³³Si in the d5/2–s1/2–d3/2 shell model with a surface delta force, spin 5/2

³³Si is modelled as six protons and eleven neutrons outside an inert ¹⁶O core, in the finite basis of the orbits 0d5/2, 1s1/2 and 0d3/2 at ε = 0, 0.9 and 5.1 MeV. They interact only through the surface delta force −4πA δ(Ω₁₂), with all radial integrals set to 1 and A = 0.5 MeV for pairs of isospin 0 and 0.7 MeV for isospin 1. Bound E, the lowest of the 302 levels with spin I = 5/2.

Bounds are rounded outwards (lower ones down, upper ones up). Gaps come from the printed numbers, and each set of other percentages is rounded to sum to 100%, counting any unlisted rest.

Diagonal elements of the interaction V, in MeV:
d5/2–d5/2, J = 0…5: −2.10, −0.81, −0.48, −0.46, −0.20, −0.71
d5/2–s1/2, J = 2, 3: −0.40, −1.00 (T = 0) and −0.84, 0 (T = 1)
d5/2–d3/2, J = 1…4: −1.80, −0.71, −0.37, −0.71 (T = 0) and 0, −0.24, 0, −0.80 (T = 1)
s1/2–s1/2, J = 0, 1: −0.70, −0.50
s1/2–d3/2, J = 1, 2: −1.00, −0.60 (T = 0) and 0, −0.56 (T = 1)
d3/2–d3/2, J = 0…3: −1.40, −0.60, −0.28, −0.60
Between J = 0 pairs in d5/2, s1/2, d3/2, V ≈ [−2.10, −1.21, −1.71; −1.21, −0.70, −0.99; −1.71, −0.99, −1.40].

Average over all determinants of protons (d5/2)⁶, neutrons (d5/2)⁶ (s1/2)² (d3/2)³. Pair counts times means of the unrounded V, isospin 0 then 1, are 21·(−0.643) + 45·(−0.420) for d5/2–d5/2, 6·(−0.750) + 18·(−0.350) for d5/2–s1/2, 9·(−0.750) + 27·(−0.350) for d5/2–d3/2, 1·(−0.700) for s1/2–s1/2, 6·(−0.350) for s1/2–d3/2 and 3·(−0.467) for d3/2–d3/2. With Σε = 17.1, this centroid, taken without regard to spin, is −46.50.

H is the sum over 136 pairs of V + (ε₁ + ε₂)/16, whose lowest eigenvalues, with their (J, T), are at least −3.988 (0, 1), −2.779 (1, 0), −2.205 (2, 1) and −1.635 (3, 0). So E ≥ 136·(−3.988) ≥ −542.37. By Sasaki's bound one pair state holds at most (17 − 1)/2 = 8 pairs, so filling the multiplets gives E ≥ 24·(−3.988) + 24·(−2.779) + 88·(−2.205) ≥ −356.45.

Minimizing ⟨H⟩ over two-body density matrices that obey necessary conditions gives a lower bound. Coupled to good angular momentum, the matrix has 63 entries, with ⟨I²⟩ = 35/4 (which fixes the spin only on average) and ⟨T²⟩ ≥ 35/4. D, Q and G require ⟨O†O⟩ ≥ 0 for O = aa, a†a† and a†a, and T1 and T2 require ⟨O†O + OO†⟩ ≥ 0 for a†a†a† and a†a†a, in blocks labelled by the rank and isospin of O. Where a row's optimum clearly violates a block not yet imposed, one is named. The last row gives up isospin averaging, to fix exactly Z = 6 valence protons.
conditions | blocks, largest size | E ≥ | gap | violated eigenvalue | time
D | 10, 5 | −337.23 | 6919% | G(1, 0): −16 | 30 ms
DQ | 20, 5 | −82.47 | 853% | G(1, 0): −1.5 | 40 ms
DG | 22, 8 | −56.85 | 243% | Q(1, 0): −0.18 | 70 ms
DQG | 32, 8 | −52.30 | 135% | T2(3/2, 1/2): −0.11 | 80 ms
+T1 | 45, 22 | −51.87 | 125% | T2(3/2, 1/2): −0.081 | 0.2 s
+T2 | 60, 66 | −50.98 | 104% | – | 1 s
+sharp Z | 64, 130 | −48.80 | 52% | – | 24 s
From above, diagonalization (1,068 states, 0.5 s) gives −46.63. So −48.80 ≤ E ≤ −46.63 MeV, with the lower bound from the +sharp Z row, whose own certificate isn't printed. Gaps to that upper bound are shares of 4.20 MeV, the depth of V's lowest eigenvalue.

In the trial state, the DQG certificate's squares make up its gap of 5.67 MeV (G 66%, Q 31%, D 3%). Of its 12 G blocks, these matter most. Listed, from unrounded values, are the lowest eigenvalue at the DQ optimum, the MeV lost if the block is dropped, its squares' value in the trial state, and the main transitions in its leading square.
block | eigenvalue | loss | value | transitions
(1, 0) | −1.52 | 8.3 | 1.50 | 63% d3/2→d5/2, 10% d5/2→d5/2, 10% s1/2→s1/2
(2, 0) | −1.31 | 3.2 | 1.22 | 55% d3/2→d5/2, 13% d3/2→s1/2, 12% d3/2→d3/2
(3, 0) | −1.47 | 1.2 | 0.99 | 64% d3/2→d5/2, 12% d3/2→d3/2, 11% d5/2→d5/2

The orbits' occupations (uncertified), and the number of pairs in the fullest J = 0 isotriplet:
optimum | d5/2 | s1/2 | d3/2 | pairs
DQ | 9.19 | 3.05 | 4.76 | 13.96
DQG | 10.24 | 3.26 | 3.50 | 3.14
+T1 | 10.26 | 3.22 | 3.52 | 3.02
+T2 | 10.73 | 3.15 | 3.12 | 2.93
diagonalization | 10.56 | 3.21 | 3.23 | 2.36

The lowest level of each of these spins, with the same H, has these two lower bounds and upper bound:
I | DQG | +T2, proton number fixed exactly | E ≤
1/2 | −52.96 | −49.13 | −47.85
3/2 | −52.73 | −49.14 | −48.90
5/2 | −52.30 | −48.80 | −46.63
7/2 | −51.63 | −48.08 | −47.12
9/2 | −50.72 | −47.00 | −46.06
11/2 | −49.52 | −45.53 | −45.06
13/2 | −48.00 | −43.36 | −41.18
These figures can't order I = 1/2 against I = 3/2. Above the I = 3/2 level, I = 7/2 lies at 0.82 to 2.02, I = 5/2 lies at 0.10 to 2.51 and I = 9/2 lies at 1.90 to 3.08 MeV, and I = 11/2 and 13/2 lie above it too. A mixture of the I = 3/2 and 11/2 trial states has the same ⟨I²⟩ as I = 5/2 and an energy of at most −48.30, so no further positivity condition could lift that spin's bound above that energy.